15 free fermions in a floor plan of nine rectangles

· · A ·
B C D E
F G H ·
· I · ·

The lettered columns are 1, 2, 2 and 3 wide, and the rows, from the top, 2, 2, 1 and 1 high. Spinless fermions fill the lowest 15 levels λₙ of the continuum −∇² in their union, which has hard walls. Bound each level and the total energy. Is Weyl's two-term formula a bound?

Bounds are rounded outwards (lower ones down, upper ones up). Gaps and percentages come from the printed numbers.

With area 27, the Li–Yau bound on the sum is 2π×15²/27 ≥ 52.35. Cutting the region into rectangles, and freeing each side that isn't entirely wall, lowers every level. A rectangle's levels are π² times the sum of (half-waves/length)² along x and y:

piece | size | hard on | levels/π²
A | 2×2 | left, right, top | (1/2)² + (1/4)² = 5/16; too high: (1/2)² + (3/4)² = 13/16
BCFG | 3×3 | left, top | (1/6)² + (1/6)² = 1/18; (1/6)² + (1/2)² = 5/18; (1/2)² + (1/6)² = 5/18; (1/2)² + (1/2)² = 1/2; (1/6)² + (5/6)² = 13/18; (5/6)² + (1/6)² = 13/18; too high: (1/2)² + (5/6)² = 17/18
DH | 2×3 | bottom | 0 + (1/6)² = 1/36; 0 + (1/2)² = 1/4; (1/2)² + (1/6)² = 5/18; (1/2)² + (1/2)² = 1/2; 0 + (5/6)² = 25/36; too high: (1/2)² + (5/6)² = 17/18
E | 3×2 | right, bottom, top | (1/6)² + (1/2)² = 5/18; (1/2)² + (1/2)² = 1/2; too high: (5/6)² + (1/2)² = 17/18
I | 2×1 | left, right, bottom | (1/2)² + (1/2)² = 1/2; too high: 1 + (1/2)² = 5/4

Hard partitions raise every level:

piece | size | levels/π²
A | 2×2 | (1/2)² + (1/2)² = 1/2; too high: (1/2)² + 1 = 5/4
BCDFGH | 5×3 | (1/5)² + (1/3)² = 34/225; (2/5)² + (1/3)² = 61/225; (3/5)² + (1/3)² = 106/225; (1/5)² + (2/3)² = 109/225; (2/5)² + (2/3)² = 136/225; (4/5)² + (1/3)² = 169/225; (3/5)² + (2/3)² = 181/225; (1/5)² + 1 = 26/25; (4/5)² + (2/3)² = 244/225; 1 + (1/3)² = 10/9; (2/5)² + 1 = 29/25; too high: (3/5)² + 1 = 34/25
E | 3×2 | (1/3)² + (1/2)² = 13/36; (2/3)² + (1/2)² = 25/36; (1/3)² + 1 = 10/9; too high: 1 + (1/2)² = 5/4
I | 2×1 | too high: (1/2)² + 1 = 5/4

Crouzeix–Raviart levels μₙ on triangles of diameter at most h give 1/λₙ ≤ 1/μₙ + (0.1893h)² (Liu). This proves λ₂₀ ≥ 11.8, which lets the Lehmann–Goerisch method turn 19 piecewise polynomial Ritz functions into lower bounds. Level by level, there are four lower bounds and two upper ones:

n | ≥ cut | ≥ enclosing 8×6 box | ≥ Liu | ≥ Lehmann | ≤ Ritz | ≤ partitioned
1 | 0.27 | 0.42 | 1.16 | 1.17945 | 1.17947 | 1.50
2 | 0.54 | 0.89 | 1.95 | 1.97558 | 1.97560 | 2.68
3 | 2.46 | 1.25 | 3.09 | 3.12021 | 3.12023 | 3.57
4 | 2.74 | 1.66 | 3.32 | 3.35915 | 3.35917 | 4.65
5 | 2.74 | 1.71 | 3.77 | 3.81164 | 3.81166 | 4.79
6 | 2.74 | 2.48 | 4.13 | 4.17892 | 4.17894 | 4.94
7 | 2.74 | 2.62 | 5.08 | 5.13770 | 5.13772 | 5.97
8 | 3.08 | 2.74 | 5.48 | 5.55349 | 5.55352 | 6.86
9 | 4.93 | 3.08 | 6.53 | 6.61942 | 6.61946 | 7.42
10 | 4.93 | 3.56 | 6.93 | 7.04449 | 7.04457 | 7.94
11 | 4.93 | 3.85 | 7.05 | 7.16143 | 7.16148 | 10.27
12 | 4.93 | 4.12 | 8.20 | 8.33095 | 8.33103 | 10.71
13 | 6.85 | 4.54 | 8.90 | 9.06906 | 9.06934 | 10.97
14 | 7.12 | 4.93 | 9.45 | 9.67957 | 9.67998 | 10.97
15 | 7.12 | 4.95 | 10.34 | 10.55999 | 10.56078 | 11.45

Below, bracketing sums the cut and partitioned columns, and the finer Liu row and the last row sum theirs. The other rows are separate runs. Rows with a polynomial degree use Lehmann–Goerisch and Ritz, on meshes that are plain or graded towards the re-entrant corners. Liu's totals are compared with the last upper bound.

method | size | total ≥ | total ≤ | gap/upper | time
bracketing | 5 and 4 pieces | 58 | 105 | 45% | –
Liu, h = 0.75 | 382 edges | 71.35 | – | 18% | 60 ms
Liu, h = 0.19 | 6424 edges | 85.38 | – | 1.6% | 1.3 s
degree 2 | 111 functions | no bound, as Ritz value 19 is 12.64 | 91.80 | – | 10 ms
degree 3 | 268 functions | 81.7 | 87.3 | 6.4% | 40 ms
degree 3, graded | 778 functions | 85.0 | 87.0 | 2.3% | 90 ms
degree 5, graded | 3686 functions | 86.7810 | 86.7830 | 0.0023% | 0.4 s

With perimeter 28, Weyl's (27λ − 28√λ)/(4π) = n − 1/2 gives 1.50, 2.26, 2.94, 3.60, 4.23, 4.84, 5.45, 6.04, 6.63, 7.21, 7.78, 8.35, 8.91, 9.48, 10.0. It is over 0.6% too high for n = 1, 2, 4, 5, 6, 7, 8, 10 and 11 and over 0.6% too low for n = 3, 13, 14 and 15, so it bounds the levels from neither side. Its total is 89.2.